Bounds on the magnetization curve of the spin-1 Heisenberg antiferromagnet on a bond-depleted square lattice, J = (1/4, 1, 1)

Spins 1 sit on an infinite square lattice with 1/4 of its bonds removed. Its 2D cell has eight sites (A1, A2, B1, B2, C1, C2, D1, D2), and B1(0,−1) is B1 shifted by (0,−1) cells. Each cell's twelve bonds form three symmetry classes:
class 1, J₁ = 1/4: A1–B1, A1–B2, A2–B1(0,−1), A2–B2 (making chains)
class 2, J₂ = 1: B1–C1, B1–C2, B2–C1(0,−1), B2–C2 (making chains)
class 3, J₃ = 1: A1–D1, A1–D2, A2–D1(1,−1), A2–D2(1,0) (making chains)
H = Σ J Sᵢ·Sⱼ − h Σ Sᶻᵢ counts each bond once, with ħ = 1. Bound the ground-state energy per site e at every h ≥ 0, and the field h* at which all spins become polarized.

Decimal bounds and ranges are rounded outwards (lower ends down, upper ends up). Gaps come from the rounded bounds.

Let c₁, c₂, c₃ be the mean of ⟨S·S⟩ over each class, and m that of ⟨Sᶻ⟩, which by site letter is m = (1/4)m(A) + (1/4)m(B) + (1/4)m(C) + (1/4)m(D). Then e = (1/8)c₁ + (1/2)c₂ + (1/2)c₃ − hm. A piece with total spin T has Tᶻ ≤ T, so any rising line under its levels, plotted against T, is an operator inequality in Tᶻ. Averaged over the piece's symmetry copies, it holds for these means in any state. S₁, S₂, … are a piece's spins as listed, and a sum of spins shares its letter with its quantum number.

The bond A1–B1 has levels −2, −1, 1 at T = 0, 1, 2, so c₁ ≥ max[−2, m(A) + m(B) − 2, 2m(A) + 2m(B) − 3].
The bond B1–C1 likewise gives c₂ ≥ max[−2, m(B) + m(C) − 2, 2m(B) + 2m(C) − 3].
The bond A1–D1 likewise gives c₃ ≥ max[−2, m(A) + m(D) − 2, 2m(A) + 2m(D) − 3].
(a) On the four-arm star {A1, B1, B2, D1, D2}, K = S₂+S₃+S₄+S₅ and T = S₁+K give S₁·K = (1/2)T(T+1) − (1/2)K(K+1) − 1. Its lowest level for each T is −2, −3, −4, −5, −1, 4 at T = 0, 1, 2, 3, 4, 5, and Tᶻ averages to m(A) + 2m(B) + 2m(D). So
  2c₁ + 2c₃ ≥ max[−5, 4m(A) + 8m(B) + 8m(D) − 17, 5m(A) + 10m(B) + 10m(D) − 21].
(b) On the two-arm star {B1, C1, C2}, K = S₂+S₃ and T = S₁+K give S₁·K = (1/2)T(T+1) − (1/2)K(K+1) − 1. Its lowest level for each T is −2, −3, −1, 2 at T = 0, 1, 2, 3, and Tᶻ averages to m(B) + 2m(C). So
  2c₂ ≥ max[−3, 2m(B) + 4m(C) − 5, 3m(B) + 6m(C) − 7].
(c) The two-arm star {A1, D1, D2} has the levels of (b), and Tᶻ averages to m(A) + 2m(D). So
  2c₃ ≥ max[−3, 2m(A) + 4m(D) − 5, 3m(A) + 6m(D) − 7].
(d) On the square {A1, C2, B1, B2} (opposite corners first), K = S₁+S₂, L = S₃+S₄ and T = K+L give K·L = (1/2)T(T+1) − (1/2)L(L+1) − (1/2)K(K+1). Its lowest level for each T is −6, −5, −3, 0, 4 at T = 0, 1, 2, 3, 4, and Tᶻ averages to m(A) + 2m(B) + m(C). So
  2c₁ + 2c₂ ≥ max[−6, m(A) + 2m(B) + m(C) − 6, 2m(A) + 4m(B) + 2m(C) − 7, 3m(A) + 6m(B) + 3m(C) − 9, 4m(A) + 8m(B) + 4m(C) − 12].

Minimizing e under these, with c₁ ≤ 1, c₂ ≤ 1, c₃ ≤ 1, |m(A)| ≤ 1, |m(B)| ≤ 1, |m(C)| ≤ 1 and |m(D)| ≤ 1, gives a broken line:
h | optimal c₁, c₂, c₃ | optimal m(A), m(B), m(C), m(D) | e ≥
0 to 3/2 | −1, −3/2, −3/2 | 0, 1/2, 0, 1/2 | −13/8 − (1/4)h
3/2 to 2 | −7/6, −3/2, −4/3 | 1/6, 0, 1/2, 1/2 | −25/16 − (7/24)h
2 to 5/2 | −7/6, −4/3, −4/3 | 1/6, 1/6, 1/2, 1/2 | −71/48 − (1/3)h
5/2 to 15/4 | −1/2, −1, −1 | 1/2, 1/2, 1/2, 1/2 | −17/16 − (1/2)h
15/4 to 4 | −5/8, −1/2, −1 | 1/2, 1/2, 3/4, 1/2 | −53/64 − (9/16)h
4 to 17/4 | −5/8, −1/2, −1/2 | 1/2, 1/2, 3/4, 3/4 | −37/64 − (5/8)h
17/4 to 14/3 | −2/5, 2/5, −1/2 | 1/2, 4/5, 9/10, 3/4 | −1/10 − (59/80)h
above 14/3 | 1, 1, 1 | 1, 1, 1, 1 | 9/8 − h
As e is concave in h, and its slope is at least −1, only the corners need proof, each by a positive combination of the inequalities. For example:
  h = 0: e = (1/8)(c₁ + c₃) + (1/2)c₂ + (3/8)c₃ ≥ −5/16 − 3/4 − 9/16 = −13/8
  h = 15/4: e = (3/16)(c₂ − 2m(B) − 2m(C)) + (1/16)(c₃ − m(A) − m(D)) + (1/4)(c₃ − 2m(A) − 2m(D)) + (3/16)(c₂ − m(B) − 2m(C)) + (3/16)(c₃ − m(A) − 2m(D)) + (1/16)(2c₁ + 2c₂ − 3m(A) − 6m(B) − 3m(C)) ≥ −9/16 − 1/8 − 3/4 − 15/32 − 15/32 − 9/16 = −47/16
  h = 14/3: e = (1/8)(c₁ − 2m(A) − 2m(B)) + (1/3)(c₂ − 2m(B) − 2m(C)) + (1/3)(c₃ − 2m(A) − 2m(D)) + (1/12)(2c₂ − 3m(B) − 6m(C)) + (1/12)(2c₃ − 3m(A) − 6m(D)) ≥ −3/8 − 1 − 1 − 7/12 − 7/12 = −85/24

Trial states give upper bounds. In the cone state the spins have azimuth 0° at A1, 0° at A2, 180° at B1, 180° at B2, 0° at C1, 0° at C2, 180° at D1, 180° at D2 in every cell, and one polar angle θ. So e ≤ −(9/8) sin²θ + (9/8) cos²θ − h cos θ, which is least at cos θ = (2/9)h, up to 1.
State 1 has A1, A2, C1 and C2 down and the rest up: c₁ = −1, c₂ = −1, c₃ = −1 and m = 0, so e ≤ −9/8.
State 2 has all spins up: c₁ = 1, c₂ = 1, c₃ = 1 and m = 1, so e ≤ 9/8 − h.

The pieces are added one at a time below. Gaps are relative to 1.125, the size of the trial energy at h = 0. The last column is what the inequalities allow once e is at most the trial energy, before that is rounded.
h | e ≥ from bonds | with (a) | with (b) | with (c) | with (d) | e ≤ | gap | m over its saturated value
0 | −2.250 | −2.063 | −1.813 | −1.625 | −1.625 | −1.125 (state 1) | 44% | ≤ 0.48
1 | −2.250 | −2.063 | −1.938 | −1.875 | −1.875 | −1.236 (cone) | 57% | ≤ 0.62
2 | −2.250 | −2.188 | −2.188 | −2.188 | −2.146 | −1.569 (cone) | 51% | ≤ 0.74
3 | −2.750 | −2.688 | −2.688 | −2.625 | −2.563 | −2.125 (cone) | 39% | 0.16 to 0.85
4 | −3.250 | −3.230 | −3.188 | −3.125 | −3.079 | −2.902 (cone) | 16% | 0.39 to 0.96

Above h = 14/3 the lower bound equals the polarized state's energy, so h* ≤ 14/3. The cone is lower than that state up to h = 9/2. Small tilts εu, with u = 4, 4, −4, −4, 3, 3, −3, −3 on A1, A2, B1, B2, C1, C2, D1, D2, do better. As Σ(uᵢ − uⱼ)² is 256, 196 and 196 by class, they change a cell's energy by ε²/2 times hΣSᵢuᵢ² − ΣJSᵢSⱼ(uᵢ − uⱼ)² = 100h − 456, which is negative for h < 114/25. So 4.560 ≤ h* ≤ 4.667.